Eleven impenetrable particles of unequal masses

Point particles of masses 1, 1, 4, 3, 3, 4, 3, 3, 1, 1 and 4 keep that order in a hard box of length 1. H = −Σ(1/mᵢ)∂ᵢ², and ψ vanishes at every contact, so this is a billiard in an 11-simplex. Bound its ground energy E, in units of π².

Bounds are rounded outwards (lower ones down, upper ones up). Percentages come from the printed bounds.

Equal masses m are free fermions with E = 506/m, and adding mass lowers E, so 253/2 ≤ E ≤ 506.

Let s₀, …, s₁₁ be the gaps. Their product φ is positive, and its local energy Hφ/φ, whose minimum is a lower bound (Barta), is 2/(s₀s₁) + 2/(s₁s₂) + 1/(2s₂s₃) + 2/(3s₃s₄) + 2/(3s₄s₅) + 1/(2s₅s₆) + 2/(3s₆s₇) + 2/(3s₇s₈) + 2/(s₈s₉) + 2/(s₉s₁₀) + 1/(2s₁₀s₁₁). Apply AM–GM with the weights (8, 7, 3, 5, 4, 4, 5, 4, 7, 6, 5)/58. The resulting monomial is least at s = (8, 15, 10, 8, 9, 8, 9, 9, 11, 13, 11, 5)/116, so π²E ≥ 8×58³/(5⁵·6⁶·7¹⁴·8³²·9²⁷·10¹⁰·11²²·12¹¹·13¹³·15²⁵·16⁴·20⁵)^(1/58), or E ≥ 154.1.

Dropping the kinetic energy of every (k + 1)-th particle turns it into a wall that may stand anywhere. A block between walls costs e/length², and by Hölder the blocks together cost at least (Σ∛e)³. Unequal blocks are triangles and tetrahedra, certified by finite elements. Their e and all cube roots are rounded down.

k | frozen particles | blocks' masses and e | cost
1 | 1, 3, 5, 7, 9, 11 | (1) 1; (3) 1/3; (4) 1/4; (3) 1/3; (1) 1 | (1 + 0.693 + 0.629 + 0.693 + 1)³ ≥ 64.72
1 | 2, 4, 6, 8, 10 | (1) 1; (4) 1/4; (3) 1/3; (3) 1/3; (1) 1; (4) 1/4 | (1 + 0.629 + 0.693 + 0.693 + 1 + 0.629)³ ≥ 100.1
2 | 1, 4, 7, 10 | (1, 4) 2.812; (3, 4) 1.450; (3, 1) 3.111; (4) 1/4 | (1.411 + 1.131 + 1.459 + 0.629)³ ≥ 99.25
2 | 2, 5, 8, 11 | (1) 1; (4, 3) 1.450; (4, 3) 1.450; (1, 1) 5 | (1 + 1.131 + 1.131 + 1.709)³ ≥ 122.8
2 | 3, 6, 9 | (1, 1) 5; (3, 3) 5/3; (3, 3) 5/3; (1, 4) 2.812 | (1.709 + 1.185 + 1.185 + 1.411)³ ≥ 165.4
3 | 1, 5, 9 | (1, 4, 3) 6.896; (4, 3, 3) 4.237; (1, 4) 2.812 | (1.903 + 1.618 + 1.411)³ ≥ 119.9
3 | 2, 6, 10 | (1) 1; (4, 3, 3) 4.237; (3, 3, 1) 7.330; (4) 1/4 | (1 + 1.618 + 1.942 + 0.629)³ ≥ 139.7
3 | 3, 7, 11 | (1, 1) 5; (3, 3, 4) 4.237; (3, 1, 1) 10.12 | (1.709 + 1.618 + 2.163)³ ≥ 165.4
3 | 4, 8 | (1, 1, 4) 9.474; (3, 4, 3) 4.304; (1, 1, 4) 9.474 | (2.115 + 1.626 + 2.115)³ ≥ 200.8

Each particle moves in k of its k + 1 rows, so E ≥ 64.72 + 100.1 ≥ 164.8, E ≥ (99.25 + 122.8 + 165.4)/2 ≥ 193.7 and E ≥ (119.9 + 139.7 + 165.4 + 200.8)/3 ≥ 208.6. From above, try Πsᵃ, with a power a for each gap.

gap | adjacent Σ1/m | a | Σ(1/m)/(2a − 1) | mean s
s₀ | 1 | 3/2 | 1/2 | 4/45.5 = 0.088
s₁ | 1 + 1 = 2 | 7/4 | 4/5 | 4.5/45.5 = 0.099
s₂ | 1 + 1/4 = 5/4 | 3/2 | 5/8 | 4/45.5 = 0.088
s₃ | 1/4 + 1/3 = 7/12 | 5/4 | 7/18 | 3.5/45.5 = 0.077
s₄ | 1/3 + 1/3 = 2/3 | 5/4 | 4/9 | 3.5/45.5 = 0.077
s₅ | 1/3 + 1/4 = 7/12 | 5/4 | 7/18 | 3.5/45.5 = 0.077
s₆ | 1/4 + 1/3 = 7/12 | 5/4 | 7/18 | 3.5/45.5 = 0.077
s₇ | 1/3 + 1/3 = 2/3 | 5/4 | 4/9 | 3.5/45.5 = 0.077
s₈ | 1/3 + 1 = 4/3 | 3/2 | 2/3 | 4/45.5 = 0.088
s₉ | 1 + 1 = 2 | 7/4 | 4/5 | 4.5/45.5 = 0.099
s₁₀ | 1 + 1/4 = 5/4 | 3/2 | 5/8 | 4/45.5 = 0.088
s₁₁ | 1/4 | 1 | 1/4 | 3/45.5 = 0.066

With Σ(2a + 1) = 45.5 and the fourth column's sum, Dirichlet's integral gives π²E ≤ 44.5×43.5×(569/90)/4. A polynomial factor improves on it:

degree | terms | E ≤ | excess over 208.6 | time
0 | 1 | 310.0 | 49% | 8 ms
1 | 12 | 303.6 | 46% | 10 ms
2 | 78 | 281.9 | 35% | 20 ms
3 | 364 | 275.2 | 32% | 0.4 s

So 208.6 ≤ E ≤ 275.2, where the lower bound is that of k = 3. The last trial state has the mean gaps (0.085, 0.107, 0.092, 0.072, 0.074, 0.072, 0.072, 0.075, 0.094, 0.108, 0.092, 0.057).